Weighted clusters for a compass-type model on the J₁–J₂–J₃ triangular lattice, K = (1, 1, 1)

Spins 1/2 with Pauli matrices σ = (X, Y, Z) sit on the infinite J₁–J₂–J₃ triangular lattice. Its 2D cell has one site (A), and A(1,0) is A shifted by (1,0) cells. Each cell's nine bonds form three symmetry classes:
class 1, K₁ = 1: x-bonds A–A(1,0), A–A(0,1), A–A(1,−1) (first neighbours, making a connected net)
class 2, K₂ = 1: y-bonds A–A(1,1), A–A(2,−1), A–A(1,−2) (second neighbours, making separate nets)
class 3, K₃ = 1: y-bonds A–A(2,0), A–A(0,2), A–A(2,−2) (third neighbours, making separate nets)
H = Σ K σᵞᵢσᵞⱼ counts each bond once. Here γ is the bond's own axis. Bound the ground-state energy per site, e.

Bounds are rounded outwards (lower ones down, upper ones up), and a tiny safety margin can shift even round values. Unless stated otherwise, gaps and percentages come from the printed numbers.

Let k₁, k₂, k₃ be the means of ⟨σᵞσᵞ⟩ over each class. Then e = 3k₁ + 3k₂ + 3k₃. A site's half of its bonds splits by axis into anticommuting sums, with norms (3, 6) at A. Their squares add, so e ≥ −√(3² + 6²) ≥ −6.7083.

Any state bounds e from above. These repeat a unit along the given cell vectors, perhaps with commuting or disjoint gates on top, so that interval arithmetic can evaluate them on the infinite lattice.
optimized unit | repeated by | e ≤
six unentangled spins | (3,−3) (1,1) | −2.0833
six spins with 54 commuting gates exp(−iθSᶻSᶻ), one a bond, in local axes | (3,−3) (1,1) | −2.2090
one 16-site and one 2-site cluster | (4,−2) (1,4) | −2.1629
one 16-site and one 2-site cluster joined by four 4-site and one 2-site gate | (4,−2) (1,4) | −2.1848

For Anderson's cluster bound, spread one cell's total couplings, 3 for k₁, 3 for k₂ and 3 for k₃, over the matching terms in a cluster, to make an operator W. Averaged over its symmetry copies, ⟨W⟩ = e in the ground state, so e ≥ λ for its lowest eigenvalue λ. The weights can be tuned, and other terms added with weights that cancel over equivalent places, since neither changes that average. These are six of 50 clusters tried with tuned weights, each the best trade-off of bound and simplicity in its size range, except III, picked as a weaker contrast:
I, A with four of its 18 neighbours: A, A(−1,0), A(1,0), A(0,−1), A(−1,1)
II, a 5-site simplex with two of its 28 neighbours: A, A(1,0), A(−1,0), A(0,−1), A(1,−1), A(0,−2), A(2,−2)
III, A with six of its 18 neighbours: A, A(1,0), A(−1,0), A(0,1), A(0,−1), A(1,−1), A(−1,1)
IV, a 5-site simplex with four of its 28 neighbours: A, A(1,0), A(−1,0), A(0,−1), A(1,−1), A(0,1), A(−1,1), A(0,−2), A(2,−2)
V, A with ten of its 18 neighbours: A, A(−1,0), A(1,0), A(0,−1), A(−1,1), A(0,1), A(1,−1), A(−1,−1), A(−2,1), A(1,−2), A(−1,2)
VI, a tetrahedron with ten of its 26 neighbours: A, A(1,0), A(0,1), A(1,1), A(2,−1), A(−1,2), A(2,0), A(1,−1), A(−1,1), A(0,2), A(−1,0), A(0,−1), A(2,1), A(1,2)

The table has certified lower bounds on e, with the number of free weights in brackets. The gap is from a row's best bound to the best trial state's energy, relative to that energy's magnitude, 2.2090.
cluster | sites | bonds by class | equal weights | tuned weights | added pair terms | added four-site terms | gap | seconds
I | 5 | 6+3+1 | −4.8870 | −4.3965 (4) | −3.7730 (12) | −3.7019 (21) | 68% | 0.1
II | 7 | 9+6+4 | −3.2578 | −2.7962 (8) | −2.7372 (24) | −2.6266 (165) | 19% | 1
III | 7 | 12+6+3 | −4.2548 | −4.2268 (1) | −3.3163 (3) | −3.3138 (6) | 50% | 0.3
IV | 9 | 14+10+6 | −3.4665 | −2.7137 (14) | −2.5660 (45) | not run | 16% | 3
V | 11 | 20+13+11 | −2.8733 | −2.5591 (22) | −2.4838 (75) | not run | 12% | 10
VI | 14 | 29+19+16 | −3.1070 | −2.4728 (17) | −2.4046 (66) | not run | 8.9% | 61
On VI, tuned weights close 71% of the gap from −3.1070 and added pair terms 7.6%.

Number the sites of IV from 1 to 9. Each row's terms share its weight evenly.
for | terms | equal weight | mean in a ground state of that W | tuned weight
k₁ | 1–2, 1–3 | 3/7 | −0.139 | 0.68
k₁ | 1–4, 1–5 | 3/7 | −0.167 | 0.77
k₁ | 1–6, 1–7 | 3/7 | −0.167 | 0.43
k₁ | 2–5, 3–4 | 3/7 | −0.156 | 0.35
k₁ | 2–6, 3–7 | 3/7 | −0.147 | 0.34
k₁ | 4–5 | 3/14 | −0.182 | 0.29
k₁ | 4–8, 5–9 | 3/7 | −0.211 | 0.04
k₁ | 6–7 | 3/14 | −0.193 | 0.1
k₂ | 2–4, 3–5 | 0.6 | −0.010 | 0.97
k₂ | 2–7, 3–6 | 0.6 | −0.032 | 0.59
k₂ | 2–9, 3–8 | 0.6 | −0.895 | 0.41
k₂ | 4–7, 5–6 | 0.6 | −0.888 | 0.57
k₂ | 4–9, 5–8 | 0.6 | −0.050 | 0.46
k₃ | 1–8, 1–9 | 1 | −0.063 | 1.96
k₃ | 2–3 | 0.5 | −0.911 | 0.06
k₃ | 4–6, 5–7 | 1 | −0.892 | 0.08
k₃ | 8–9 | 0.5 | −0.856 | 0.9
Equal weights let k₂ be −0.895 on 2–9 but −0.010 on the equivalent 2–4. Tuning gives these two terms the weights 0.21 and 0.49, and both means become −0.291 in a mixture of the tuned W's lowest states. With these rounded weights, interval Cholesky factorization proves W ≥ −2.7143, so e ≥ −2.7143. The table's −2.7137 comes from a separate certificate, with the weights tuned to seven decimals.

That optimum still tells apart operators that the lattice makes equivalent. Added terms equalize the sets (a), (b) and (c) in turn, each the best of up to four tried, using 18 of the 31 further free weights.
set | added terms | mean just before its turn | weight
(a) | Y₁Y₂, Y₁Y₃ | 0.111 | −0.716
(a) | Y₁Y₅, Y₁Y₄ | 0.135 | −0.75
(a) | Y₁Y₆, Y₁Y₇ | −0.166 | −0.716
(a) | Y₃Y₄, Y₂Y₅ | 0.158 | 0.743
(a) | Y₃Y₇, Y₂Y₆ | 0.098 | 0.791
(a) | Y₄Y₅ | 0.082 | 0.336
(a) | Y₅Y₉, Y₄Y₈ | 0.060 | −0.073
(a) | Y₆Y₇ | 0.244 | 0.385
(b) | Z₁Z₂, Z₁Z₃ | 0.092 | 0.146
(b) | Z₁Z₅, Z₁Z₄ | 0.081 | 0.168
(b) | Z₁Z₆, Z₁Z₇ | 0.162 | 0.158
(b) | Z₃Z₄, Z₂Z₅ | −0.042 | −0.167
(b) | Z₃Z₇, Z₂Z₆ | −0.080 | −0.174
(b) | Z₄Z₅ | −0.012 | −0.064
(b) | Z₅Z₉, Z₄Z₈ | 0.099 | 0.017
(b) | Z₆Z₇ | −0.122 | −0.084
(c) | X₃X₅, X₂X₄ | 0.658 | 0.091
(c) | X₃X₆, X₂X₇ | 0.656 | 0.066
(c) | X₂X₉, X₃X₈ | 0.296 | −0.1
(c) | X₅X₆, X₄X₇ | 0.661 | 0.067
(c) | X₄X₉, X₅X₈ | 0.295 | −0.124
The 17 earlier weights are now 0.68, 0.65, 0.561, 0.371, 0.379, 0.15, 0.085, 0.124, 1.03, 0.909, 0.09, 0.894, 0.077, 1.323, 0.403, 0.737, 0.537. With this rounding, W ≥ −2.5844, so e ≥ −2.5844, a gain of 0.1299. With unrounded weights, the three steps bring 25%, 40% and 35% of the gain. The table's −2.5660 comes from a separate certificate, with all 45 free weights tuned to seven decimals.

The best lower bound is the table's entry for VI with added pair terms, whose certificate isn't printed. So −2.4046 ≤ e ≤ −2.2090, which is 0.1257 to 0.3213 below the unentangled state's −2.0833.
uncertified mean | optimum of cluster VI | best trial state | difference × coefficient in e
k₁ | −0.2241 | −0.1827 | 0.1242
k₂ | −0.2667 | −0.2459 | 0.0624
k₃ | −0.3107 | −0.3078 | 0.0087
The last column adds up to 0.1953, which differs from cluster VI's gap of 0.1956 owing to rounding.

Retuning cluster V, without added terms, at other values of K₂ gives these bounds, beside its uncertified means:
K₂ | e ≥ | k₁ | k₂ | k₃
0.25 | −1.9580 | −0.29 | −0.21 | −0.31
0.5 | −2.1382 | −0.27 | −0.26 | −0.31
0.75 | −2.3423 | −0.25 | −0.28 | −0.31
1.25 | −2.7841 | −0.23 | −0.30 | −0.32
1.5 | −3.0144 | −0.22 | −0.31 | −0.32
2 | −3.4855 | −0.21 | −0.32 | −0.32
Used as a trial state at another K₂, the original ground state has energy e + (3k₂)(K₂ − 1), which can't be below that row's bound. Since e ≤ −2.2090, K₂ = 2 gives k₂ ≥ (−3.4855 + 2.2090)/3 ≥ −0.426 and K₂ = 0.25 gives k₂ ≤ (−1.9580 + 2.2090)/(−2.25) ≤ −0.111.